Casimir bounds for Ni₈ as a polyhedron of 8 triangles and 2 quadrilaterals

All 8 sites are Ni²⁺ (s = 1). H = Σ J Sᵢ·Sⱼ over 16 bonds (model values, cm⁻¹):
J = 20 on 2–4, 2–7, 5–6, 5–7, 5–8, 6–7, 6–8
J = 12 on 1–2, 1–4, 1–6, 2–3, 3–4, 3–5, 4–5, 4–6, 7–8
Bound E₀, the lowest of its 6561 energies, by splitting H into solvable pieces.

Bounds, including those in the coupled state's steps, are rounded outwards (lower ones down, upper ones up). Gaps, the slack and its shares come from the printed numbers.

If H is a sum of pieces, E₀ is at least the sum of their lowest eigenvalues. S(A) sums the spins on the sites A, so S(A)² = Σ s(s+1) + 2Σ Sᵢ·Sⱼ. Two such spins of sizes a and b, coupled to c (written a ⊗ b → c), have S(A)·S(B) = [c(c+1) − a(a+1) − b(b+1)]/2. Images are under (1 3)(5 6).

Minimizing each bond, E₀ ≥ −9×12×1×(1 + 1) − 7×20×1×(1 + 1) = −496. That would need S₄·S(1,2,3,5,6) = −5×2 = −10, below its minimum −6.

A star is a site with some of its neighbours. A linear program shares the couplings among stars:
  10 S₄·S(1,2,3,5,6) ≥ −10×1×(5 + 1) = −60
  2 S₅·S(3,4,6,7,8) ≥ −2×1×(5 + 1) = −12; likewise S₆·S(1,4,5,7,8)
  10 S₂·S(1,3,4,7) ≥ −10×1×(4 + 1) = −50
  8 S₅·S(3,6,7,8) ≥ −8×1×(4 + 1) = −40; likewise S₆·S(1,5,7,8)
  10 S₇·S(2,5,6,8) ≥ −10×1×(4 + 1) = −50
  2 S₁·S(2,4,6) ≥ −2×1×(3 + 1) = −8; likewise S₃·S(2,4,5)
  2 S₈·S(5,6,7) ≥ −2×1×(3 + 1) = −8
  8 S₈·S(5,6) ≥ −8×1×(2 + 1) = −24
Pairs in several pieces get their full J: 10 + 2 = 12 on 1–2, 1–4, 4–5, 7–8; 8 + 2×2 = 12 on 1–6; 2×10 = 20 on 2–4, 2–7; 2×8 + 2×2 = 20 on 5–6, 5–8; 10 + 8 + 2 = 20 on 5–7 (and pairs equivalent by symmetry). So E₀ ≥ −60 − 2×12 − 50 − 2×40 − 50 − 2×8 − 8 − 24 = −312. No weights do better: ⟨Sᵢ·Sⱼ⟩ = −1 on 1–2, 2–3, 2–4, 4–5, 4–6, 5–6, 5–7, 6–7, 7–8; −1.5 on 1–4, 1–6, 3–4, 3–5, 5–8, 6–8; −2 on 2–7 obeys all such inequalities at this energy. But it makes S(5,6,7,8)² = 8 + 2×(−4×1 − 2×1.5) = −6, below its minimum 0.

Adding triangles and tetrahedra:
  4 S₂·S(1,3,4,7) ≥ −4×1×(4 + 1) = −20
  8 S₂·S(1,4,7) ≥ −8×1×(3 + 1) = −32; likewise S₂·S(3,4,7)
  10 S(5,6,7,8)² ≥ 0
  6 S(1,4,6)² ≥ 0; likewise S(3,4,5)²
  −8 S₇·S₈ ≥ −8×1×1 = −8
Pairs in several pieces get their full J: 8 + 4 = 12 on 1–2; 2×8 + 4 = 20 on 2–4, 2–7; 20 − 8 = 12 on 7–8 (and pairs equivalent by symmetry). Subtract the squares' s(s+1) terms, 76×2 = 152. So E₀ ≥ −20 − 2×32 − 8 − 152 = −244. Bicliques such as S(2,5)·S(3,4,7) gain nothing.

Any state's mean energy bounds E₀ from above. A collinear state with 2, 5, 6 down frustrates 1–4, 3–4, 5–6, 7–8 and gives −6×20 − 6×12 + 3×12 + 20 = −136. In a coupled state Sᵢ acts as gᵢS(A) (projection theorem), with g = 1 at first. Joining A to B adds the energy K times the product S(A)·S(B), where K = Σ J gᵢgⱼ over the bonds between them:
  Align S(3,4,7) to 3: g = 1/3, inner bonds 12×1 = 12.
  S₂ with S(3,4,7), 1 ⊗ 3 → 2: product (6 − 2 − 12)/2 = −4, K = 12×(1/3) + 2×20×(1/3) = 52/3, energy −208/3; g scales by (2 − 4)/6 = −1/3 and 4/3.
  S(2,3,4,7) with S₈, 2 ⊗ 1 → 3: product (12 − 6 − 2)/2 = 2, K = 12×(4/9) = 16/3, energy 32/3; g scales by (6 + 2)/12 = 2/3 and 1/3.
  S(2,3,4,7,8) with S₅, 3 ⊗ 1 → 2: product (6 − 12 − 2)/2 = −4, K = 2×12×(8/27) + 20×(8/27) + 20×(1/3) = 532/27, energy −2128/27; g scales by (12 − 4)/6 = 4/3 and −1/3.
  S₁ with S(2,3,4,5,7,8), 1 ⊗ 2 → 3: product (12 − 2 − 6)/2 = 2, K = 12×(−8/27) + 12×(32/81) = 32/27, energy 64/27; g scales by (2 + 2)/12 = 1/3 and 2/3.
  S(1…5,7,8) with S₆, 3 ⊗ 1 → 2: product (6 − 12 − 2)/2 = −4, K = 12×(1/3) + 12×(64/243) + 20×(−2/9) + 20×(64/243) + 20×(8/27) = 3380/243, energy < −55.63.
So E₀ ≤ 12 − 208/3 + 32/3 − 2128/27 + 64/27 − 55.63 < −178.74, with S = 2.

method | certified E₀ | relative gap to −186.00
16 bonds | ≥ −496.00 | 167%
+ 112 stars | ≥ −312.00 | 68%
+ 10 triangles and tetrahedra | ≥ −244.00 | 31%
+ 18 bicliques | ≥ −244.00 | 31%
+ mixtures of S(A)², S(B)², S(A)·S(B) (0.2 s) | ≥ −197.23 | 6.0%
SDP, ⟨O†O⟩ ≥ 0 for O linear in the spins (18 moments, <0.1 s) | ≥ −272.20 | 46%
SDP, O quadratic (244 moments, 0.2 s) | ≥ −190.07 | 2.2%
collinear | ≤ −136.00 | 27%
coupled | ≤ −178.74 | 3.9%
diagonalization (blocks ≤ 280, <0.1 s) | −186.01 to −186.00 | 0

Uncertified ⟨Sᵢ·Sⱼ⟩, averaged over images, in the ground state (coupled state in brackets): −1.014 (−0.963) on 1–2, 0.851 (0.895) on 1–4, −1.190 (−1.259) on 1–6, −1.422 (−1.333) on 2–4, −1.290 (−1.333) on 2–7, −1.155 (−1.119) on 4–5, 0.846 (0.889) on 5–6, −1.207 (−1.119) on 5–7, −1.287 (−1.259) on 5–8, 0.943 (0.889) on 7–8. The last split's slack, −186 + 244 = 58, divides among its pieces by how far their means in that state (from unrounded correlations) exceed their minima:
piece | mean | minimum | share with images
6 S(1,4,6)² | 18.1 | 0 | 62%
10 S(5,6,7,8)² | 16 | 0 | 28%
8 S₂·S(1,4,7) | −29.8 | −32 | 8%
4 S₂·S(1,3,4,7) | −19.0 | −20 | 2%
−8 S₇·S₈ | −7.54 | −8 | 1%
Rounding makes the shares total 101%.

Diagonalization finds S = 2 for the ground state. It puts other total spins, led by 1, above −185.83, so at least 0.17 cm⁻¹ higher.